Squares of spin sums for a Heisenberg magnet on a graph of seven sites and ten bonds

Site i has spin sᵢ and spin vector Sᵢ (ħ = 1). Enclose the lowest eigenvalue E₀ of
  (a) H = S₁·S₂ + S₁·S₃ + S₂·S₄ + S₂·S₅ + S₃·S₄ + S₃·S₅ + S₄·S₆ + S₅·S₆ + S₅·S₇ + S₆·S₇, with all spins 3/2
  (b) H = 3S₁·S₂ + 3S₁·S₃ + 3S₂·S₄ + 3S₂·S₅ + 3S₃·S₄ + 3S₃·S₅ + S₄·S₆ + 3S₅·S₆ + 3S₅·S₇ + 3S₆·S₇, with spin 5/2 on sites 1, 5 and 6; 3/2 on sites 2, 3, 4 and 7

Bounds are rounded outwards (lower ones down, upper ones up). Percentages come from the rounded numbers as printed, and those for product states are rounded up.

(a) Each Sᵢ² is a number, so any diagonal may be added to the matrix of couplings. The diagonal (2, 3, 3, 3, 3, 2, 1) makes it positive semidefinite:
  2H + 2S₁² + 3S₂² + 3S₃² + 3S₄² + 3S₅² + 2S₆² + S₇² = (S₅ + S₆ + S₇)² + (S₄ + S₆)² + (1/2)(2S₁ + S₂ + S₃)² + (1/2)(S₂ + S₃ + 2S₄)² + (1/2)(2S₂ − S₃ + S₅)² + (3/2)(S₃ + S₅)².
So E₀ ≥ −[2·(15/4) + 3·(15/4) + 3·(15/4) + 3·(15/4) + 3·(15/4) + 2·(15/4) + 15/4]/2 = −255/8 = −31.875. Not every square can vanish:
  (S₅ + S₆ + S₇)² ≥ 3/4, as its spin is at least 1/2.
  (2S₁ + S₂ + S₃)² ≥ 3. With A = S₁ and B = S₂ + S₃ it equals 2(A + B)² + 2A² − B², which is least when A + B, A and B have the spins 1/2, 3/2 and 2.
  (S₂ + S₃ + 2S₄)² ≥ 3. With A = S₂ + S₃ and B = S₄ it equals 2(A + B)² − A² + 2B², which is least when the spins are 1/2, 2 and 3/2.
This adds [3/4 + (1/2)·3 + (1/2)·3]/2, and E₀ ≥ −30.

For an upper bound, take coherent spins in a plane, with sites 1 to 7 at 0°, 180°, 180°, 0°, 0°, 150°, 270°. Each bond gives its coupling times sᵢsⱼ times a cosine. Leaving out any zeros, ⟨H⟩ = (9/4)·(−1) + (9/4)·(−1) + (9/4)·(−1) + (9/4)·(−1) + (9/4)·(−1) + (9/4)·(−1) + (9/4)·(−√3/2) + (9/4)·(−√3/2) + (9/4)·(−1/2) = −117/8 − 9√3/4 ≤ −18.5221. For classical vectors of lengths sᵢ the same identity gives H ≥ −153/8, so no product state is more than 3.3% deeper.

To do better, take the state with
  S₁ + S₄ + S₅ (spin 9/2) and S₂ + S₃ + S₆ (spin 9/2) coupled to spin 0, with scalar product −99/4
  S₇ᶻ = −3/2
In a group of sites at its largest spin p, Sᵢ acts as sᵢ/p times the group's spin, and an inner bond gives sᵢsⱼ. A bond between separate factors of the state gives ⟨Sᵢᶻ⟩⟨Sⱼᶻ⟩. This gives ⟨H⟩ = −11/4 − 11/4 − 11/4 − 11/4 − 11/4 − 11/4 − 11/4 − 11/4 = −22.

Hence −30 ≤ E₀ ≤ −22, a gap of 36% of the trial energy's depth below the spectrum's mean (at 0). Numerically (uncertified) E₀ ≈ −23.2860, so the lower bound has 84% of the slack.

(b) The diagonal (4, 12, 12, 7, 7, 4, 3) makes the couplings positive semidefinite:
  2H + 4S₁² + 12S₂² + 12S₃² + 7S₄² + 7S₅² + 4S₆² + 3S₇² = 3(S₅ + S₆ + S₇)² + (S₄ + S₆)² + (3/2)(S₂ + S₃ + 2S₄)² + (1/4)(4S₁ + 3S₂ + 3S₃)² + (1/4)(3S₂ + 3S₃ + 4S₅)² + 6(S₂ − S₃)².
So E₀ ≥ −[4·(35/4) + 12·(15/4) + 12·(15/4) + 7·(15/4) + 7·(35/4) + 4·(35/4) + 3·(15/4)]/2 = −1035/8 = −129.375. Also
  (S₅ + S₆ + S₇)² ≥ 3/4, as its spin is at least 1/2.
  (S₄ + S₆)² ≥ 2, as its spin is at least 1.
  (S₂ + S₃ + 2S₄)² ≥ 3. With A = S₂ + S₃ and B = S₄ it equals 2(A + B)² − A² + 2B², which is least when the spins are 1/2, 2 and 3/2.
  (4S₁ + 3S₂ + 3S₃)² ≥ 8. With A = S₁ and B = S₂ + S₃ it equals 12(A + B)² + 4A² − 3B², which is least when the spins are 1/2, 5/2 and 3.
  (3S₂ + 3S₃ + 4S₅)² ≥ 8. With A = S₂ + S₃ and B = S₅ it equals 12(A + B)² − 3A² + 4B², which is least when the spins are 1/2, 3 and 5/2.
  (S₂ − S₃)² ≥ 3. With A = S₂ and B = S₃ it equals −(A + B)² + 2A² + 2B², which is least when the spins are 3, 3/2 and 3/2.
This adds [3·(3/4) + 2 + (3/2)·3 + (1/4)·8 + (1/4)·8 + 6·3]/2, and E₀ ≥ −114.

For an upper bound, take coherent spins in a plane, with sites 1 to 7 at 0°, 180°, 180°, 0°, 0°, 150°, 240°. Then ⟨H⟩ = (45/4)·(−1) + (45/4)·(−1) + (27/4)·(−1) + (45/4)·(−1) + (27/4)·(−1) + (45/4)·(−1) + (15/4)·(−√3/2) + (75/4)·(−√3/2) + (45/4)·(−1/2) = −513/8 − 45√3/4 ≤ −83.6105. For classical vectors the same identity gives H ≥ −681/8, so no product state is more than 1.9% deeper.

To do better, take the state with
  S₁ + S₄ + S₅ (spin 13/2) and S₂ + S₃ + S₆ (spin 11/2) coupled to spin 1 up, with scalar product −165/4 and ⟨S₁ᶻ⟩ = ⟨S₅ᶻ⟩ = 75/52, ⟨S₂ᶻ⟩ = ⟨S₃ᶻ⟩ = −3/4, ⟨S₄ᶻ⟩ = 45/52, ⟨S₆ᶻ⟩ = −5/4
  S₇ᶻ = −3/2
The moments follow from a rule: if spins p and q are coupled to total spin S with Sᶻ = S, the first has the mean z component [S(S+1) + p(p+1) − q(q+1)]/(2S + 2). This gives ⟨H⟩ = 3·(−225/52) + 3·(−225/52) + 3·(−135/52) + 3·(−225/52) + 3·(−135/52) + 3·(−225/52) − 225/52 + 3·(−375/52) + 3·(75/52)·(−3/2) + 3·(−5/4)·(−3/2) = −4905/52 ≤ −94.3269.

Hence −114 ≤ E₀ ≤ −94.3269, a gap of 21% of the trial energy's depth below the spectrum's mean (at 0).